Stretching zero-point energy of 2,3-difluoropropene

Consider the 8 bonds of 2,3-difluoropropene (SMILES C=C(F)CF), with the dihedral C–C–C–F near 120°, leaving out all other motion: 1 is C–F (1.344 Å, a = 2.09 Å⁻¹); 2 is C–C (1.332 Å, a = 1.85 Å⁻¹); 3 is C–C (1.495 Å, a = 1.82 Å⁻¹); 4 is C–F (1.381 Å, a = 2.03 Å⁻¹); 5 is C–H (1.090 Å, a = 1.9 Å⁻¹); 6 is C–H (1.092 Å, a = 1.9 Å⁻¹); 7 is C–H (1.102 Å, a = 1.94 Å⁻¹); 8 is C–H (1.105 Å, a = 1.95 Å⁻¹). With Δrᵢ a bond's extension and aᵢ its Morse parameter, let xᵢ = aᵢΔrᵢ ∈ ℝ, pᵢ = −i∂/∂xᵢ and yᵢ = 1 − exp(−xᵢ). Wilson's kinetic matrix and B3LYP/def2-SVP force constants, rounded and without couplings under 0.4%, give symmetric matrices g and f. In cm⁻¹, H = p·gp + y·fy, with

p·gp = 10p₁² + 9.62p₂² + 9.31p₃² + 9.45p₄² + 65.5(p₅² + p₆²) + 68.2p₇² + 68.9p₈² − 5.6p₁p₂ − 4.1p₁p₃ − 5.7p₂p₃ − 5p₂p₅ − 5.1p₂p₆ − 3.7(p₃p₄ + p₄p₇) − 3.4(p₃p₇ + p₄p₈) − 3.3p₃p₈ − 4.9p₅p₆ − 3.5p₇p₈,
y·fy = 37900y₁² + 73600y₂² + 37100y₃² + 35300y₄² + 40000y₅² + 39800y₆² + 35200y₇² + 34100y₈² + 7500y₁y₂ + 4400y₁y₃ + 930y₁y₄ + 3400y₂y₃ + 6200y₃y₄ + 370y₃y₇ + 1400y₃y₈ + 2900y₄y₇ + 3100y₄y₈ + 500y₇y₈.

Bound its lowest eigenvalue E. All claims are about this model, not about experiment.

Bounds, including any figure marked "at least", are rounded outwards (lower ones down, upper ones up); within lower bounds, ε and d·η/2 are rounded up, and the bonds' energies down. The percentages below come from the printed numbers.

Uncoupled, each bond would be a Morse oscillator with energy √(gᵢᵢfᵢᵢ) − gᵢᵢ/4, in all 613.130 + 839.041 + 585.381 + 575.206 + 1602.266 + 1598.215 + 1532.350 + 1515.580 = 8861.169. Since |2gᵢⱼpᵢpⱼ| ≤ ε(gᵢᵢpᵢ² + gⱼⱼpⱼ²) for ε = |gᵢⱼ|/√(gᵢᵢgⱼⱼ), and likewise for f, paying for the cross terms leaves the shares (0.501, 0.21, 0.153, 0.662, 0.862, 0.86, 0.833, 0.841) of the gᵢᵢ and (0.856, 0.895, 0.796, 0.814, 1, 1, 0.944, 0.927) of the fᵢᵢ. So E ≥ 401.9 + 364.28 + 204.74 + 422.41 + 1488.69 + 1483.22 + 1359.75 + 1338.9 = 7063.89, and with one quantum in bond 3 the next level is at least 7471.24.

Completing a square with any vector field F(x) gives p·gp ≥ div F − F·g⁻¹F. Take F = N(y − η) for a matrix N with diagonal d, so that div F = Σdᵢ(1 − yᵢ), and put η = f⁻¹d/2. What remains is a quadratic form, and

E ≥ tr N − d·η/2 whenever f − Nᵀg⁻¹N ⪰ 0.

For N = diag(410.5, 466.6, 302.9, 477.4, 1505.9, 1500.3, 1458.5, 1453.4) that matrix has the pivots 17100, 41500, 22100, 9040, 4030, 2350, 2130, 5.17, and E ≥ 7575.5 − 61.56. The choice N = √(gf) makes the matrix vanish. Its trace is half the sum of the harmonic frequencies 893.3, 1143.4, 1294.0, 1722.9, 3044.9, 3114.7, 3184.8, 3293.3, which before their rounding is at least 8845.64. It has d = (593.67, 816.96, 557.79, 567.20, 1617.33, 1613.24, 1548.05, 1531.40) and η = (0.00692, 0.00506, 0.00589, 0.00558, 0.0202, 0.0203, 0.0216, 0.0219), whose unrounded values give d·η/2 ≤ 73.53.

From above, take the product of exp(−bᵢ(1 − mᵢ)xᵢ + bᵢyᵢ), with b = (61.56, 87.47, 63.13, 61.12, 24.71, 24.65, 22.72, 22.25) and means ⟨y⟩ = m = (0.00717, 0.00521, 0.00626, 0.00569, 0.0202, 0.0203, 0.0216, 0.0219). Its energy is 4394.86 (kinetic) + 4394.66 (variances) + 74.11 (m·fm). Ritz's method multiplies it by polynomials in y. Each distance below is to the best opposite bound, 8772.11 or 8772.46, relative to the anharmonic correction 73.53.

method | bound | distance | time
N diagonal | ≥ 7513.94 | 1710% | 40 ms
N on bonds that meet (32 entries) | ≥ 8756.5 | 22% | 60 ms
N full (64 entries) | ≥ 8772.11 | 0.48% | 30 ms
degree 0 (1 function) | ≤ 8863.7 | 125% | 50 ms
degree 2 (45 functions) | ≤ 8779.3 | 9.8% | 70 ms
degree 4 (495 functions) | ≤ 8772.98 | 1.2% | 100 ms
degree 6 (3003 functions) | ≤ 8772.46 | 0.48% | 300 ms

Temple's inequality cannot start, since 7471.24 is 1300 below the trial energy. So 8772.11 ≤ E ≤ 8772.46 for 2,3-difluoropropene, and the uncoupled value is too high by at least 88.

Forcing some entries of N to zero, and maximizing its trace again, shows what the 5 kinds of pair with the largest |NᵢⱼNⱼᵢ| are worth; the loss is the fall in the lower bound. Couplings are relative to the geometric mean of the diagonal, and the correlation of the y's is the Ritz state's.

pairs | bonds | in g | in f | correlation | loss
(2,3) | C–C, C–C | −0.301 | 0.033 | −0.175 | 200
(1,2) | C–F, C–C | −0.285 | 0.071 | −0.186 | 170
(1,3) | C–F, C–C | −0.212 | 0.059 | −0.153 | 110
(2,6) | C–C, C–H | −0.102 | 0 | −0.050 | 91
(2,5) | C–C, C–H | −0.100 | 0 | −0.049 | 89

For other masses, recalculate the full N, and the Ritz value at degree 6 with b and m adapted to the new g. A deuteron on bond 5 makes g₅₅ = 35.33 and 8347.21 ≤ E ≤ 8347.57. A deuteron on bond 6 makes g₆₆ = 35.33 and 8348.21 ≤ E ≤ 8348.57. A deuteron on bond 7 makes g₇₇ = 36.75 and 8365.28 ≤ E ≤ 8365.64. A deuteron on bond 8 makes g₈₈ = 37.12 and 8369.76 ≤ E ≤ 8370.12. In this model deuterium therefore prefers bond 5 (C–H), by at least 0.64 cm⁻¹.

Gaps and ratios use the printed bounds unless stated. Intermediate decimals and uncertified values are each rounded from full precision. The final lower bound is that of the full N, kept to eight decimals.